Order of two Bloch levels at A in a hexagonal lattice with space group P6̄m2

A particle in the infinite continuum has H = −∇² + V, with

V = −0.5 C₁ − 0.6 C₂
C₁ = sin x − sin y − sin(x − y)
C₂ = [cos(2x − y) + cos(x − 2y) + cos(x + y)] cos z

The coordinates are the phases bᵢ·r of the cell's reciprocal basis, so ∇² = ∂x² + ∂x∂y + ∂y² + 1.5∂z², with energies in units of ħ²b₁²/2m. Reciprocal vectors G = (h, j, l) have integer entries, and |G|² = h² + hj + j² + 1.5l².

At Bloch vector k = (0, 0, 1/2), sector A is even under (x, y, z) → (−y, −x, z) and (−y, x − y, −z). Sector B is even under (−x + y, y, z), and odd under (−y, −x, −z). Bound their lowest levels, E_A and E_B, and Δ = E_B − E_A.

Bounds are rounded outwards (lower ones down, upper ones up). Percentages and bounds on Δ come from the printed numbers.

Term by term V ≥ −(0.5×3 + 0.6×3) = −3.3, and subdividing the cell proves V ≥ v = −3.1.

Sector A has symmetrized waves of kinetic energy 0.375, 1.375, 1.375, …, of which eleven are needed.

function | kinetic energy t | mean square
f₁ = cos(z/2) | 0.375 | 1/2
f₂ = [cos x + cos y + cos(x − y)] cos(z/2) | 1.375 | 3/4
f₃ = [sin x − sin y − sin(x − y)] cos(z/2) | 1.375 | 3/4
f₄ = [cos(2x − y) + cos(x − 2y) + cos(x + y)] cos(z/2) | 3.375 | 3/4
f₅ = [cos 2x + cos 2y + cos(2x − 2y)] cos(z/2) | 4.375 | 3/4
f₆ = [sin 2x − sin 2y − sin(2x − 2y)] cos(z/2) | 4.375 | 3/4
f₇ = [sin x − sin y − sin(x − y)] cos(3z/2) | 4.375 | 3/4
f₈ = [cos(2x − y) + cos(x − 2y) + cos(x + y)] cos(3z/2) | 6.375 | 3/4
f₉ = [sin(3x − 2y) − sin(3x − y) + sin(2x − 3y) − sin(2x + y) − sin(x − 3y) + sin(x + 2y)] cos(z/2) | 7.375 | 3/2
f₁₀ = [sin 2x − sin 2y − sin(2x − 2y)] cos(3z/2) | 7.375 | 3/4
f₁₁ = [sin(3x − 2y) − sin(3x − y) + sin(2x − 3y) − sin(2x + y) − sin(x − 3y) + sin(x + 2y)] cos(3z/2) | 10.375 | 3/2

C₁f₁ = f₃
C₂f₁ = (1/2) f₄ + (1/2) f₈
Vf₁ = −0.5 f₃ − 0.3 f₄ − 0.3 f₈
C₁f₃ = (3/2) f₁ − f₂ + f₄ − (1/2) f₅
C₂f₃ = (1/2) f₃ − (1/2) f₆ + (1/2) f₇ − (1/4) f₉ − (1/2) f₁₀ − (1/4) f₁₁
Vf₃ = −0.75 f₁ + 0.5 f₂ − 0.3 f₃ − 0.5 f₄ + 0.25 f₅ + 0.3 f₆ − 0.3 f₇ + 0.15 f₉ + 0.3 f₁₀ + 0.15 f₁₁

So f₁ has energy θ = 0.375, and squared couplings (after normalization) w₃ = 0.5²×(3/2) = 0.375, w₄ = 0.3²×(3/2) = 0.135 and w₈ = 0.3²×(3/2) = 0.135. Orthogonal to f₁ and f₃, H ≥ t + v ≥ 1.375 − 3.1 = −1.725. So E = −1.83 is a lower bound if the Schur complement of H − E on f₁ and f₃ is nonnegative. Each other function lowers that by at most the product of its couplings over t + v − E, which leaves 1/2 × [[a, b], [b, c]], with
a = 2.205 − 0.135/2.105 − 0.135/5.105 ≥ 2.114
c = 4.3575 − 0.375/0.105 − 0.375/2.105 − 0.36375/3.105 − 0.2025/6.105 − 0.0675/9.105 ≥ 0.45
|b| = |−0.75 − 0.225/2.105| ≤ 0.857
As a > 0 and ac ≥ b², E_A ≥ −1.83. From above, f₁ + u f₃ has energy (0.375 − 1.5 u + 1.6125 u²)/(1 + 1.5 u²), and u = 0.47 gives E_A ≤ 0.02.

Sector B starts at t = 0.375, 1.375, 1.375, …, of which eleven are needed.

function | t | mean square
g₁ = sin(z/2) | 0.375 | 1/2
g₂ = [sin x − sin y − sin(x − y)] sin(z/2) | 1.375 | 3/4
g₃ = [cos x + cos y + cos(x − y)] sin(z/2) | 1.375 | 3/4
g₄ = [cos(2x − y) + cos(x − 2y) + cos(x + y)] sin(z/2) | 3.375 | 3/4
g₅ = [sin 2x − sin 2y − sin(2x − 2y)] sin(z/2) | 4.375 | 3/4
g₆ = [cos 2x + cos 2y + cos(2x − 2y)] sin(z/2) | 4.375 | 3/4
g₇ = [sin x − sin y − sin(x − y)] sin(3z/2) | 4.375 | 3/4
g₈ = [cos(2x − y) + cos(x − 2y) + cos(x + y)] sin(3z/2) | 6.375 | 3/4
g₉ = [sin(3x − 2y) − sin(3x − y) + sin(2x − 3y) − sin(2x + y) − sin(x − 3y) + sin(x + 2y)] sin(z/2) | 7.375 | 3/2
g₁₀ = [sin 2x − sin 2y − sin(2x − 2y)] sin(3z/2) | 7.375 | 3/4
g₁₁ = [sin(3x − 2y) − sin(3x − y) + sin(2x − 3y) − sin(2x + y) − sin(x − 3y) + sin(x + 2y)] sin(3z/2) | 10.375 | 3/2

C₁g₁ = g₂
C₂g₁ = −(1/2) g₄ + (1/2) g₈
Vg₁ = −0.5 g₂ + 0.3 g₄ − 0.3 g₈
C₁g₂ = (3/2) g₁ − g₃ + g₄ − (1/2) g₆
C₂g₂ = −(1/2) g₂ + (1/2) g₅ + (1/2) g₇ + (1/4) g₉ − (1/2) g₁₀ − (1/4) g₁₁
Vg₂ = −0.75 g₁ + 0.3 g₂ + 0.5 g₃ − 0.5 g₄ − 0.3 g₅ + 0.25 g₆ − 0.3 g₇ − 0.15 g₉ + 0.3 g₁₀ + 0.15 g₁₁

Here θ = 0.375, and w₂ = 0.5²×(3/2) = 0.375, w₄ = 0.3²×(3/2) = 0.135 and w₈ = 0.3²×(3/2) = 0.135. Keeping g₁ and g₂, with E = −1.81 below 1.375 − 3.1:
a = 2.185 − 0.135/2.085 − 0.135/5.085 ≥ 2.093
c = 5.2275 − 0.375/0.085 − 0.375/2.085 − 0.36375/3.085 − 0.2025/6.085 − 0.0675/9.085 ≥ 0.477
|b| = |−0.75 + 0.225/2.085| ≤ 0.643
As a > 0 and ac ≥ b², E_B ≥ −1.81. From above, g₁ + u g₂ has energy (0.375 − 1.5 u + 2.5125 u²)/(1 + 1.5 u²), and u = 0.32 gives E_B ≤ 0.14.

So far −1.83 ≤ Δ ≤ 1.97, which leaves the order open. Now let P project on a sector's n functions of least kinetic energy, listed above or not. Ritz's upper bound ignores the rest. Schur's lower bound keeps the couplings to them, but lowers V to −3.1 among them. Aronszajn's lowers W = V + 3.1 ≥ 0 to WP(PWP)⁻¹PW, and also bounds the second level, which Temple's inequality needs.

sector | n | Ritz (upper) | Schur | Aronszajn | Temple | (upper − best lower)/splitting | time
A | 1 | 0.38 | −1.90 | −1.78 | no bound | 708% | 7 ms
A | 3 | −0.04 | −0.56 | −0.48 | −1.93 | 144% | 4 ms
A | 9 | −0.191 | −0.257 | −0.251 | −0.489 | 20% | 6 ms
A | 21 | −0.2313 | −0.2329 | −0.2328 | −0.2476 | 0.49% | 6 ms
A | 49 | −0.232582 | −0.232595 | −0.232595 | −0.232840 | 0.0043% | 12 ms
A | 113 | −0.23259351 | −0.23259352 | −0.23259352 | −0.23259364 | 3.3×10⁻⁶% | 31 ms
B | 1 | 0.38 | −1.90 | −1.78 | no bound | 708% | 5 ms
B | 3 | 0.11 | −0.07 | −0.04 | −1.70 | 49% | 4 ms
B | 9 | 0.096 | 0.053 | 0.055 | −0.037 | 13% | 5 ms
B | 21 | 0.07246 | 0.07232 | 0.07232 | 0.07114 | 0.046% | 8 ms
B | 49 | 0.0723500 | 0.0723469 | 0.0723469 | 0.0722974 | 0.0010% | 10 ms

Hence 0.30494041 ≤ Δ ≤ 0.30494352, and A is lower. Among all the levels at this k (uncertified), E_A is band 1 and E_B is band 2.

First-order perturbation theory gives Δ = 0, missing the splitting. Second order gives 0.375 − 0.375/1 − 0.135/3 − 0.135/6 ≈ −0.068 for A, which is provably too high, by about 54% of |Δ|. For B it gives 0.375 − 0.375/1 − 0.135/3 − 0.135/6 ≈ −0.068, which is provably too low, by about 46% of |Δ|.

Against E_A ≈ −0.2326, at n = 9 the Ritz value, −0.1911, is 0.0415 too high and the Schur bound, −0.2563, is 0.0237 too low. The omitted part of the state has mean kinetic energy 7.2 and mean potential −0.9 (uncertified), where the bound assumes −3.1. Giving every omitted function the least of their kinetic energies, 6.375, makes the Schur bound −0.2692, which multiplies its error by 1.5. Using the floor −3.3 instead makes the Schur bound −0.2598, which multiplies its error by 1.1.